Classical Heisenberg spins on the pyrochlore lattice, with J₁ and J₃′

The infinite pyrochlore lattice has sites (0,0,0), (1,1,0), (1,0,1), (0,1,1), repeated with periods (2,2,0), (2,0,2) and (0,2,2), with metric R² = x² + y² + z². Each site has a classical unit vector S in three dimensions, and H = Σ J Sᵢ·Sⱼ, counting each pair once, with couplings labelled by symmetry class.

class | R² | example | pairs per site
1 | 2 | (0,0,0) to (1,1,0) | 3
3′ | 8 | (0,0,0) to (2,2,0), a site at its midpoint | 3

Bound the ground-state energy per site, E₀, for (J₁, J₃′) = (10, 3), (3, −2), (20, 13) and (−4, 1).

Lower bounds given as decimals are rounded down. Gaps come from the printed bounds.

The Luttinger–Tisza method relaxes |S| = 1 on every site to ⟨|S|²⟩ = 1 on average. The energy is then a quadratic form in Fourier modes, so E₀ ≥ min λ(k), where λ is the lowest eigenvalue of Λ = ½ Σ J e^(ik·r), summed over the separations r from one sublattice to another. Here k·r = ux + vy + wz, and the sublattices are those of (0,0,0), (0,1,1), (1,0,1) and (1,1,0). The nonzero upper entries are
Λ₁₁ = J₃′(cos(2u+2v) + cos(2u+2w) + cos(2v+2w))
Λ₁₂ = J₁ cos(v+w)
Λ₁₃ = J₁ cos(u+w)
Λ₁₄ = J₁ cos(u+v)
Λ₂₂ = J₃′(cos(2u−2w) + cos(2u−2v) + cos(2v+2w))
Λ₂₃ = J₁ cos(u−v)
Λ₂₄ = J₁ cos(u−w)
Λ₃₃ = J₃′(cos(2u+2w) + cos(2u−2v) + cos(2v−2w))
Λ₃₄ = J₁ cos(v−w)
Λ₄₄ = J₃′(cos(2u+2v) + cos(2u−2w) + cos(2v−2w))

Symmetric points of the zone, with some exact eigenvalues, are:
k₁ = (0°, 0°, 0°): 3J₃′ − J₁ (×3), 3J₁ + 3J₃′
k₂ = (90°, 0°, 0°): −J₁ − J₃′ (×2), J₁ − J₃′ (×2)
k₃ = (90°, 45°, 0°): −J₁ − J₃′ (×2), J₁ − J₃′ (×2)
k₄ = (45°, 45°, 45°): −3J₃′, J₃′ − J₁ (×2), 2J₁ + J₃′

For (10, 3), in terms of each class's mean C = ⟨Sᵢ·Sⱼ⟩, the energy per site is E = 30C₁ + 9C₃′ ≥ −39. A squared sum of the spins a, b, c, … of a cluster is never negative, and averaging it over the cluster's symmetry images constrains these means. Brackets give the classes of its pairs. Elaborate squares can do better than simple ones, but are listed only where they match the best bound from λ.
On the regular tetrahedron a (0,0,0), b (1,1,0), c (1,0,1), d (0,1,1) [all pairs in class 1], ⟨|a + b + c + d|²⟩ = 4 + 12C₁, so L₁ = 1 + 3C₁ ≥ 0.
On the straight row a (0,0,0), b (1,1,0), c (2,2,0) [ab, bc in class 1; ac in 3′], L₂ = ⟨|a + b + c|²⟩ = 3 + 4C₁ + 2C₃′ ≥ 0. So E + 35/2 = 4L₁ + (9/2)L₂ ≥ 0.
In floating point, λ = −1, −13, −13, −9 at the symmetric points. The least found is −13.9100, at k = (66°, 66°, 0°). A grid of N steps along each reciprocal period misses at most B(2π/N)²/8, where B sums bounds on Λ's second derivatives in those phases. With B = 99/2, the grids N = 8, 64, 8192 (refined only where needed, in interval arithmetic) have the least λ = −13.8992, −13.9065, −13.90997, and so prove E₀ ≥ −17.8, −13.967, −13.9100, in 4 s. The eigenvector there would need |S|² = (1.78, 0.22, 0.22, 1.78) on the sublattices.
Coplanar spins at azimuth k·r + φ on the site at r (one φ for each sublattice), with k = (0°, 90°, 0°), φ = (0°, 180°, 180°, 0°), all at polar angle 90° (as whenever none is given), have C = (−1/3, −1/3) and E = −13. So −13.9100 ≤ E₀ ≤ −13. Relative to the size of the upper bound, the gaps were 200% (bonds), 35% (squares) and 7.0% (Luttinger–Tisza). The lower bound used only ⟨|S|²⟩ = 1, so it holds for every mode. The uniform mode has eigenvalue 39, so at magnetization M, E ≥ −13.9100 + 52.91M², and a field h ≥ 105.82, which adds −hM, saturates the spins.

For (3, −2), E = 9C₁ − 6C₃′ ≥ −15. Better, E + 9 = 3L₁ + 6(1 − C₃′) ≥ 0.
Here λ = −9, −1, −1, −5 at the symmetric points. The least found is −9, at k₁.
Collinear spins with k = (0°, 0°, 0°), φ = (0°, 180°, 180°, 0°) have C = (−1/3, 1) and E = −9. So E₀ = −9. The gaps were 67% (bonds) and 0 (squares).

For (20, 13), E = 60C₁ + 39C₃′ ≥ −99. Better, E + 54 = 15L₂ + 9(1 + C₃′) ≥ 0.
Here λ = 19, −33, −33, −39 at the symmetric points. The least found is −39, at k₄. With B = 162, the grids N = 8, 64, 8192 each have the least λ = −39, and so prove E₀ ≥ −51.5, −39.20, −39.0001, in 2 s.
Coplanar spins with k = (180°, 180°, 90°), φ = (0°, 0°, 180°, 180°) have C = (−1/3, −1/3) and E = −33. Noncoplanar spins, optimized in the 32-site cell with periods (4,4,0), (4,0,4), (0,4,4) (directions not listed), have C = (0, −1) and E = −39. So −39.0001 ≤ E₀ ≤ −39. The gaps were 154% (bonds), 38% (squares) and 0.00026% (Luttinger–Tisza, all from the grid and rounding).

For (−4, 1), E = −12C₁ + 3C₃′ ≥ −15.
On the sites of L₂, ⟨|2b − a − c|²⟩ = 6 − 8C₁ + 2C₃′, so L₃ = 3 − 4C₁ + C₃′ ≥ 0. So E + 9 = 3L₃ ≥ 0.
Here λ = −9, −5, −5, −7 at the symmetric points. The least found is −9, at k₁.
Collinear spins with k = (0°, 0°, 0°), φ = (0°, 0°, 0°, 0°) have C = (1, 1) and E = −9. So E₀ = −9. The gaps were 67% (bonds) and 0 (squares).